The best order of 7 unequal ions in a quartic well

7 classical particles move on the x axis: 4 of kind A (charge q = 1, trap energy 0.25x⁴), 1 of kind B (charge q = 2, trap energy 0.5x⁴), 1 of kind C (charge q = 4, trap energy x⁴) and 1 of kind D (charge q = 6, trap energy 1.5x⁴). A pair at distance r adds qq′/r. Find the order in the ground state, and enclose its energy E₀.

Bounds, including the cost of other orders, are rounded outwards (lower ones down, upper ones up), and the closest rival's energy down and its slack up. Percentages come from the printed bounds.

In a fixed order each pair energy is convex in x′ − x, so it lies above its tangent at trial positions, a constant force qq′/r². The particles then decouple. With G the net force on one from the others, minimizing qx⁴/4 − Gx gives E ≥ E_trial − Σ [qx⁴/4 − Gx + ¾(G⁴/q)^(1/3)] for that whole order. Take ACABADA at −2.1205, −1.4023, −0.7153, −0.1745, 0.3872, 1.2442, 2.105. For each later particle, a row gives the distance, the pair energy and the force on that particle.
A₁ | 0.7182, 5.5694793, 7.7548 | 1.4052, 0.7116425, 0.5064 | 1.946, 1.0277492, 0.5281 | 2.5077, 0.3987718, 0.159 | 3.3647, 1.7832199, 0.53 | 4.2255, 0.2366584, 0.056
C₂ | 0.687, 5.8224163, 8.4751 | 1.2278, 6.5157192, 5.3068 | 1.7895, 2.2352612, 1.2491 | 2.6465, 9.0685811, 3.4266 | 3.5073, 1.1404784, 0.3252
A₃ | 0.5408, 3.6982249, 6.8384 | 1.1025, 0.9070295, 0.8227 | 1.9595, 3.0620056, 1.5626 | 2.8203, 0.3545722, 0.1257
B₄ | 0.5617, 3.5606195, 6.339 | 1.4187, 8.4584479, 5.9621 | 2.2795, 0.8773854, 0.3849
A₅ | 0.857, 7.0011669, 8.1694 | 1.7178, 0.5821399, 0.3389
D₆ | 0.8608, 6.9702602, 8.0974
particle | G | qx³ | slack
A₁ | −9.5343 | −9.5349 | 1.2×10⁻⁸
C₂ | −11.028 | −11.0302 | 1.0×10⁻⁷
A₃ | −0.3679 | −0.366 | 1.2×10⁻⁶
B₄ | −0.0127 | −0.0106 | 1.1×10⁻⁵
A₅ | 0.0615 | 0.0581 | 1.3×10⁻⁵
D₆ | 11.5533 | 11.5564 | 1.7×10⁻⁷
A₇ | 9.3281 | 9.3273 | 2.4×10⁻⁸
The rows' pair energies sum to 9.7275211 + 24.7824562 + 8.0218322 + 12.8964528 + 7.5833068 + 6.9702602, and the trap adds 17.4962189. The minimum for ACABADA is therefore in [87.478022, 87.478049].

trial for ACABADA | lower | upper | gap/E₀
equal spacing 0.7 from −2.2, matched to the equilibrium | 66 | 90 | 27%
equilibrium rounded to 0.1 | 82.2 | 87.7 | 6.3%
equilibrium rounded to 0.01 | 87.22 | 87.49 | 0.31%
equilibrium rounded to 0.001 | 87.4688 | 87.4781 | 0.011%

The closest rival, ACBAADA, taken at −2.1213, −1.4024, −0.5738, −0.0335, 0.4, 1.2445, 2.105, has the unbalanced forces −0.00151, 0.0036, −0.00341, 0.00155, −0.00201, 0.00355, −0.00173, so it can't go below its energy less its slack, 87.48750 − 0.00019 = 87.48731. Certifying all 105 orders (up to reflection) at their equilibria, in interval arithmetic, took 0.2 s. The table has the lowest 14 and the highest two.
rank | order | spacings | E, at least
1 | ACABADA | 0.72, 0.69, 0.54, 0.56, 0.86, 0.86 | 87.478047
2 | ACBAADA | 0.72, 0.83, 0.54, 0.43, 0.84, 0.86 | 87.48750
3 | ACAABDA | 0.72, 0.68, 0.42, 0.54, 1.01, 0.86 | 87.635
4 | AACBADA | 0.42, 0.66, 0.87, 0.58, 0.87, 0.86 | 87.724
5 | ADAAACB | 0.86, 0.84, 0.43, 0.42, 0.69, 0.82 | 87.742
6 | AACABDA | 0.42, 0.66, 0.72, 0.57, 1.03, 0.86 | 87.784
7 | ABCAADA | 0.54, 0.81, 0.73, 0.45, 0.86, 0.86 | 87.811
8 | ACABAAD | 0.71, 0.67, 0.52, 0.52, 0.42, 0.81 | 87.888
9 | ACAABAD | 0.71, 0.66, 0.40, 0.52, 0.54, 0.82 | 87.926
10 | ACBAAAD | 0.71, 0.81, 0.52, 0.40, 0.41, 0.81 | 87.944
11 | ADAABAC | 0.86, 0.83, 0.43, 0.53, 0.52, 0.67 | 87.962
12 | ADAAABC | 0.86, 0.83, 0.42, 0.40, 0.51, 0.80 | 87.995
13 | AADABCA | 0.43, 0.80, 0.89, 0.58, 0.85, 0.73 | 88.000
14 | AACABAD | 0.42, 0.66, 0.70, 0.54, 0.55, 0.83 | 88.010
104 | BAAAADC | 0.49, 0.37, 0.38, 0.41, 0.85, 1.19 | 90.37
105 | AAAABDC | 0.40, 0.37, 0.37, 0.50, 1.04, 1.20 | 90.43
The first equilibrium's energy is at most 87.478048. So 87.478047 ≤ E₀ ≤ 87.478048, and the ground state is ACABADA. Any inequivalent order costs at least 0.0094 more, about 0.011% of E₀.